Counting the levels of a potential that changes its power

In the continuum in three dimensions, H = −∇² + V(r) (ħ = 1, mass ½), with V(r) = 4√(1 + r). For E = 13, 12 and 10, limit the number N(ℓ) of levels below E with angular momentum ℓ, and the total Σ(2ℓ + 1)N(ℓ).

Limits and their constants are rounded outwards to the digits shown (lower ones down, upper ones up), before being turned into whole counts. The tables' limits and the percentages come from the printed numbers.

In t = ln r, N(ℓ) counts the levels of −d²/dt² − q below −λ², where λ = ℓ + ½ and q = r²(E − V). At E = 13, q = 13r² − 4r²√(1 + r), which peaks at r ≈ 6.2 and vanishes at 9.56. As q ≤ 87.16 ≤ 9.5², only ℓ ≤ 8 can count (Hardy). Each nodal interval needs its own share of ∫q₊^p dt, where q₊ = max(q, 0) (Bargmann for p = 1, otherwise Glaser–Martin–Grosse–Thirring):
∫q₊ dt ≈ 104.70, times 1/2, gives N ≤ 52.35/λ
∫q₊² dt ≈ 6194.2, times 3/16, gives N ≤ 1162/λ³
∫q₊⁴ dt ≈ 3.2576×10⁷, times 945/8192, gives N ≤ 3758000/λ⁷
∫√q₊ dt ≈ 17.100, times 2/π, gives N ≤ 10.89, as V is monotonic (Calogero–Cohn)
Solvable wells in t, with y ∝ r^b, give both limits. Morse's c + A(2y − y²) has ⌈(√A − √(λ² − c))/|b| − ½⌉ levels. Pöschl and Teller's c + Ay/(1 + y)² has ⌈(√(A + b²/4) − 2√(λ² − c))/b − ½⌉ levels. A negative count means none. Interval arithmetic proves:
(a) Aimed at ℓ = 6, y = (r/6.2)^(3/2) allows q ≥ −23.02 + 110(2y − y²), so N ≥ ⌈6.492 − 2√(λ² + 23.02)/3⌉.
(b) Aimed at ℓ = 0, y = (r/5.8)^(3/2) allows q ≥ −3.93 + 77(2y − y²), so N ≥ ⌈5.349 − 2√(λ² + 3.93)/3⌉.
(c) Aimed at ℓ = 6, y = (r/5.6)⁴ allows q ≤ 26 + 276y/(1 + y)², so N ≤ ⌈3.684 − √(λ² − 26)/2⌉ for λ² > 26.
(d) Aimed at ℓ = 0, y = (r/5.8)^(5/4) allows q ≤ 89(2y − y²), so N ≤ ⌈7.048 − 4λ/5⌉.
The table has the three integral limits that depend on λ, which are to be rounded down, and the lettered ones, which are to be rounded up. Then come the range that all the limits prove, Calogero and Cohn's included, and the true N from a validated node count.
ℓ | p=1 | p=2 | p=4 | (a) | (b) | (c) | (d) | proved | N
0 | 104.7 | 9300 | 482000000 | 3.27 | 3.98 | none | 6.65 | 4–7 | 5
1 | 34.9 | 345 | 220000 | 3.14 | 3.69 | none | 5.85 | 4–6 | 5
2 | 20.94 | 74.4 | 6160 | 2.88 | 3.22 | none | 5.05 | 4–6 | 4
3 | 14.96 | 27.2 | 585 | 2.53 | 2.66 | none | 4.25 | 3–5 | 4
4 | 11.7 | 12.8 | 101 | 2.10 | 2.07 | none | 3.45 | 3–4 | 3
5 | 9.52 | 6.99 | 24.7 | 1.62 | 1.45 | 2.66 | 2.65 | 2–3 | 2
6 | 8.06 | 4.24 | 7.67 | 1.10 | 0.81 | 1.67 | 1.85 | 2 | 2
7 | 6.98 | 2.76 | 2.82 | 0.55 | 0.17 | 0.94 | 1.05 | 1 | 1
8 | 6.16 | 1.90 | 1.18 | −0.02 | −0.47 | 0.29 | 0.25 | 0–1 | 1
The total, 175, is bracketed by 4 + 12 + 20 + 21 + 27 + 22 + 26 + 15 = 147 and 7 + 18 + 30 + 35 + 36 + 33 + 26 + 15 + 17 = 217. For ℓ ≤ 8, Bargmann alone allows 898, and all the integrals 415. Numerically, as λ rises from ½, N drops at λ ≈ 1.779, 3.544, 5.245, 6.904 and 8.532. These have Σλ ≈ 26.004 and Σλ³ ≈ 1144.6, which are 50% and 99% of their Lieb–Thirring limits, 52.35 and 1162.

At E = 12, q = 4r²(3 − √(1 + r)), which peaks at r ≈ 5.2 and vanishes at 8.00. As q ≤ 55.18 ≤ 7.5², only ℓ ≤ 6 can count. The integrals are about 66.133, 2477.1, 5221700 and 13.576, so N ≤ 33.07/λ, 464.5/λ³, 602400/λ⁷ and 8.65.
(a) Aimed at ℓ = 4, y = (r/5.2)^(3/2) allows q ≥ −12.25 + 67(2y − y²), so N ≥ ⌈4.956 − 2√(λ² + 12.25)/3⌉.
(b) Aimed at ℓ = 0, y = (r/4.9)^(3/2) allows q ≥ −2.74 + 50(2y − y²), so N ≥ ⌈4.214 − 2√(λ² + 2.74)/3⌉.
(c) Aimed at ℓ = 4, y = (r/4.6)⁴ allows q ≤ 14.48 + 192y/(1 + y)², so N ≤ ⌈3.000 − √(λ² − 14.48)/2⌉ for λ² > 14.48.
(d) Aimed at ℓ = 0, y = (r/5.2)^(5/4) allows q ≤ 56(2y − y²), so N ≤ ⌈5.487 − 4λ/5⌉.
ℓ | p=1 | p=2 | p=4 | (a) | (b) | (c) | (d) | proved | N
0 | 66.2 | 3720 | 77200000 | 2.59 | 3.06 | none | 5.09 | 4–6 | 4
1 | 22.1 | 138 | 35300 | 2.41 | 2.72 | none | 4.29 | 3–5 | 4
2 | 13.3 | 29.8 | 987 | 2.08 | 2.21 | none | 3.49 | 3–4 | 3
3 | 9.45 | 10.9 | 93.7 | 1.65 | 1.63 | none | 2.69 | 2–3 | 2
4 | 7.35 | 5.10 | 16.2 | 1.15 | 1.01 | 1.80 | 1.89 | 2 | 2
5 | 6.02 | 2.80 | 3.96 | 0.60 | 0.38 | 1.02 | 1.09 | 1–2 | 1
6 | 5.09 | 1.70 | 1.23 | 0.03 | −0.26 | 0.37 | 0.29 | 1 | 1
The total, 87, is bracketed by 4 + 9 + 15 + 14 + 18 + 11 + 13 = 84 and 6 + 15 + 20 + 21 + 18 + 22 + 13 = 115.

At E = 10, q = 10r² − 4r²√(1 + r), which peaks at r ≈ 3.4 and vanishes at 5.25. As q ≤ 18.61 ≤ 4.5², only ℓ ≤ 3 can count. The integrals are about 22.163, 279.91, 67101 and 7.8384, so N ≤ 11.09/λ, 52.49/λ³, 7741/λ⁷ and 4.991.
(a) Aimed at ℓ = 2, y = (r/3.4)^(3/2) allows q ≥ −3.46 + 22(2y − y²), so N ≥ ⌈2.626 − 2√(λ² + 3.46)/3⌉.
(b) Aimed at ℓ = 0, y = (r/3.2)^(3/2) allows q ≥ −1.08 + 17(2y − y²), so N ≥ ⌈2.248 − 2√(λ² + 1.08)/3⌉.
(c) Aimed at ℓ = 2, y = (r/3)⁴ allows q ≤ 4.53 + 68y/(1 + y)², so N ≤ ⌈1.622 − √(λ² − 4.53)/2⌉ for λ² > 4.53.
(d) Aimed at ℓ = 0, y = (r/3.2)^(5/4) allows q ≤ 19(2y − y²), so N ≤ ⌈2.988 − 4λ/5⌉.
ℓ | p=1 | p=2 | p=4 | (a) | (b) | (c) | (d) | proved | N
0 | 22.2 | 420 | 991000 | 1.34 | 1.47 | none | 2.59 | 2–3 | 2
1 | 7.40 | 15.6 | 454 | 1.03 | 1.03 | none | 1.79 | 2 | 2
2 | 4.44 | 3.36 | 12.7 | 0.54 | 0.44 | 0.97 | 0.99 | 1 | 1
3 | 3.17 | 1.23 | 1.21 | −0.02 | −0.19 | 0.24 | 0.19 | 0–1 | 1
The total, 20, is bracketed by 2 + 6 + 5 = 13 and 3 + 6 + 5 + 7 = 21.